Ising model on the square-octagon lattice, with J₁, J₂, J₃ and J₅

The infinite square-octagon lattice consists of the integer points (x, y) with exactly one coordinate divisible by 3, with metric R² = x² + y². Each site has a spin σ = ±1, and H = Σ J σᵢσⱼ, counting each pair once, with couplings labelled by symmetry class.

class | R² | example | pairs per site
1 | 1 | (1,0) to (2,0) | 1/2
2 | 2 | (1,0) to (0,1) | 1
3 | 4 | (−1,0) to (1,0) | 1/2
5 | 8 | (2,0) to (0,2) | 1

Bound the ground-state energy per site, E₀, for (J₁, J₂, J₃, J₅) = (4, 1, 1, −2), (10, 7, 11, −10), (3, −1, 2, 2), (−10, 5, 10, 4) and (10, 1, 3, −1).

With spatial averages C = ⟨σᵢσⱼ⟩, the energy per site is E = (1/2)J₁C₁ + J₂C₂ + (1/2)J₃C₃ + J₅C₅. An inequality that holds in every state of a small cluster can be averaged over all the cluster's symmetry images. That makes it a linear constraint on these moments in any configuration, periodic or not. Below, a, b, c, … are the values on a cluster's sites, in order, and brackets give the classes of their pairs. Each step adds a constraint that the last optimum violates, and minimizes E again. The steps were picked from a wider search, with the final certificate known.

For (4, 1, 1, −2), E = 2C₁ + C₂ + (1/2)C₃ − 2C₅. Term by term, E ≥ −11/2 at the moments (C₁, C₂, C₃, C₅) = (−1, −1, −1, 1).
On the right triangle a (−1,0), b (1,0), c (0,1) [ac, bc in class 2; ab in 3], ⟨(a+b+c)²⟩ = 3 + 4C₂ + 2C₃ ≥ 1, as the sum is odd, so L₁ = 1 + 2C₂ + C₃ ≥ 0. It was −2 at the last optimum; now linear programming gives E ≥ −9/2 at (−1, −1, 1, 1).
On the 4-site cluster a (2,0), b (0,2), c (0,1), d (1,0) [bc, da in 1; cd in 2; ab in 5], one of a = b, b ≠ c, c ≠ d, d ≠ a must fail. Their failure rates obey (1 − C₅)/2 + 2(1 + C₁)/2 + (1 + C₂)/2 ≥ 1, or L₂ = 2 + 2C₁ + C₂ − C₅ ≥ 0. It was −2; now E ≥ −7/2 at (−1, 1, −1, 1).
On a (−2,0), b (0,2), c (2,0), d (1,0), e (−1,0) [cd, ea in 1; de in 3; ab, bc in 5], one of a = b, b = c, c ≠ d, d ≠ e, e ≠ a must fail. Their failure rates obey 2(1 − C₅)/2 + 2(1 + C₁)/2 + (1 + C₃)/2 ≥ 1, or L₃ = 3 + 2C₁ + C₃ − 2C₅ ≥ 0. It was −2; now E ≥ −19/6 at (−1/3, −1/3, −1/3, 1).
On a (0,−1), b (−1,0), c (1,0), d (2,0), e (0,1), f (0,2), add these lines, whose means follow the arrows:
  2(cd + ef) → 4C₁
  ab + ac + be + ce → 4C₂
  ae + bc → 2C₃
  −4df → −4C₅
  ad + bf − (cf + de) → 0, in a further class 4, with R² = 5
Over 2⁶ states the least sum is −6, so L₄ = 3 + 2C₁ + 2C₂ + C₃ − 2C₅ ≥ 0. It was −2/3; now E ≥ −3 at (−1/2, 0, 0, 1).
The certificate is E + 3 = (1/2)L₂ + (1/4)L₃ + (1/4)L₄ + (1/2)(1 − C₅), in which no term is negative. From above, a search of periodic cells suggests σ = −1 only where 2x + 3y ≡ 0, 1, 2, 3, 5, 10 mod 12 (16-site cell). Per cell 6 of 8, 8 of 16, 4 of 8 and 0 of 16 pairs are antiparallel, which matches the optimum, so E₀ = −3.
Relative to the ordering energy (a uniformly random configuration’s energy minus this one’s), 3, the gap went 83%, 50%, 17%, 5.6%, 0, and dropping one constraint reopens it to 17% (L₂), 17% (L₃) or 5.6% (L₄). For general couplings the multipliers are (J₁ − 2J₃)/4 on L₂, (J₁ − 4J₂ + 2J₃)/8 on L₃, (4J₂ + 2J₃ − J₁)/8 on L₄ and (−J₁ − 2J₃ − 4J₅)/4 on (1 − C₅). Varying J₃ alone, the proof holds for 0 ≤ J₃ ≤ 2. Below 0 the structure is beaten by σ = −1 only where x + y ≡ 0 mod 2 (8-site cell), with moments (−1, 1, 1, 1). Above 2 it is beaten by σ = −1 only where x − y ≡ 2 mod 3 (4-site cell), with moments (−1, 0, −1, 0).

For (10, 7, 11, −10), E = 5C₁ + 7C₂ + (11/2)C₃ − 10C₅. With L₁ to L₄, E ≥ −31/2 at (0, 0, −1, 1).
The certificate is E + 31/2 = 3L₁ + 2L₃ + (1/2)L₄ + 5(1 − C₅). Take σ = −1 only where x − y ≡ 0, 1 mod 4 (16-site cell). Per cell 4 of 8, 8 of 16, 8 of 8 and 0 of 16 pairs are antiparallel, which matches the optimum, so E₀ = −31/2.
Relative to the ordering energy, 31/2, dropping one constraint reopens the gap to 13% (L₁) or 2.2% (L₄). Dropping just L₃ costs nothing. For general couplings the multipliers are (2J₃ − J₁)/4 on L₁, (J₃ − J₂)/2 on L₃, (J₁ + 2J₂ − 2J₃)/4 on L₄ and (−J₁ − 2J₅)/2 on (1 − C₅). Varying J₂ alone, the proof holds for 6 ≤ J₂ ≤ 11. Above 11 the structure is beaten by σ = −1 only where y ≡ 0 mod 2 (8-site cell), with moments (0, −1, 1, 1).

For (3, −1, 2, 2), E = (3/2)C₁ − C₂ + C₃ + 2C₅. With L₁ to L₄, E ≥ −11/2 at (−1, 1, −1, −1).
On the sites of L₁, (a+b−c)² ≥ 1 gives L₅ = 1 − 2C₂ + C₃ ≥ 0. It was −2; now E ≥ −9/2 at (−1, 0, −1, −1).
On a (1,0), b (0,1), c (0,2), d (2,0) [bc, da in 1; ab in 2; cd in 5], one of a = b, b ≠ c, c ≠ d, d ≠ a must fail. Their failure rates obey (1 − C₂)/2 + 2(1 + C₁)/2 + (1 + C₅)/2 ≥ 1, or L₆ = 2 + 2C₁ − C₂ + C₅ ≥ 0. It was −1; now E ≥ −15/4 at (−1/2, 0, −1, −1).
On a (1,0), b (2,0), c (0,2), d (−2,0), e (−1,0) [ab, de in 1; ea in 3; bc, cd in 5], one of a ≠ b, b ≠ c, c ≠ d, d ≠ e, e ≠ a must fail. Their failure rates obey 2(1 + C₁)/2 + 2(1 + C₅)/2 + (1 + C₃)/2 ≥ 1, or L₇ = 3 + 2C₁ + C₃ + 2C₅ ≥ 0. It was −1; now E ≥ −19/6 at (−1/3, 1/3, −1/3, −1).
On the sites of L₄, add:
  2(cd + ef) → 4C₁
  −(ab + ac + be + ce) → −4C₂
  ae + bc → 2C₃
  4df → 4C₅
  cf + de − (ad + bf) → 0, in class 4
Over 2⁶ states the least sum is −6, so L₈ = 3 + 2C₁ − 2C₂ + C₃ + 2C₅ ≥ 0. It was −2/3; now E ≥ −3 at (0, 0, −1, −1).
The certificate is E + 3 = (1/4)L₅ + (1/2)L₇ + (1/4)L₈ + (1/2)(1 + C₅). Take σ = −1 only where 3x + y ≡ 0, 1, 2, 3, 5, 10 mod 12 (16-site cell). Per cell 4 of 8, 8 of 16, 8 of 8 and 16 of 16 pairs are antiparallel, which matches the optimum, so E₀ = −3.
Relative to the ordering energy, 3, the gap went 83%, 50%, 25%, 5.6%, 0, and dropping one constraint reopens it to 5.6% (L₈). Dropping just L₅ or L₇ costs nothing. As C₃ = −1 + L₅ + L₇ − L₈, and C₃ ≥ −1 always, any configuration within ε of E₀ has −1 ≤ C₃ ≤ −1 + 4ε.

For (−10, 5, 10, 4), E = −5C₁ + 5C₂ + 5C₃ + 4C₅. With L₁ to L₈, E ≥ −14 at (1, 0, −1, −1).
On a (2,0), b (1,0), c (0,1), d (0,2) [ab, cd in 1; bc in 2; da in 5], one of a = b, b = c, c = d, d ≠ a must fail. Their failure rates obey 2(1 − C₁)/2 + (1 − C₂)/2 + (1 + C₅)/2 ≥ 1, or L₉ = 2 − 2C₁ − C₂ + C₅ ≥ 0. It was −1; now E ≥ −23/2 at (1/2, 0, −1, −1).
On the sites of L₇, one of a = b, b ≠ c, c ≠ d, d = e, e ≠ a must fail. Their failure rates obey 2(1 − C₁)/2 + 2(1 + C₅)/2 + (1 + C₃)/2 ≥ 1, or L₁₀ = 3 − 2C₁ + C₃ + 2C₅ ≥ 0. It was −1; now E ≥ −10 at (1, 0, −1, 0).
The certificate is E + 10 = (5/2)L₁ + 2L₁₀ + (1 − C₁) + (1/2)(1 + C₃). Take σ = −1 only where x + y ≡ 1, 2 mod 6 (8-site cell). Per cell 0 of 4, 4 of 8, 4 of 4 and 4 of 8 pairs are antiparallel, which matches the optimum, so E₀ = −10.
Relative to the ordering energy, 10, the gap went 40%, 15%, 0, and dropping one constraint reopens it to 50% (L₁) or 15% (L₁₀). The simpler choice of σ = −1 only where x ≡ 1, 2 mod 3 (4-site cell) has moments (1, −1, 1, −1), so the certificate's nonzero term is 1 + C₃ = 2, and it lies (1/2)·2 = 1 above the lower bound.

For (10, 1, 3, −1), E = 5C₁ + C₂ + (3/2)C₃ − C₅. With L₁ to L₁₀, E ≥ −13/2 at (−1, 0, −1, 0).
The certificate is E + 13/2 = (1/2)L₁ + (1/2)L₃ + 4(1 + C₁) + (1/2)(1 + C₃). Take σ = −1 only where x − y ≡ 2 mod 3 (4-site cell). Per cell 2 of 2, 2 of 4, 2 of 2 and 2 of 4 pairs are antiparallel, which matches the optimum, so E₀ = −13/2.
For general couplings the multipliers are J₂/2 on L₁, −J₅/2 on L₃, (J₁ + 2J₅)/2 on (1 + C₁) and (J₃ + J₅ − J₂)/2 on (1 + C₃). Varying J₃ alone, the proof holds for J₃ ≥ 2.

The searches whose results were kept took 0.07 s, with candidate clusters and inequalities already listed.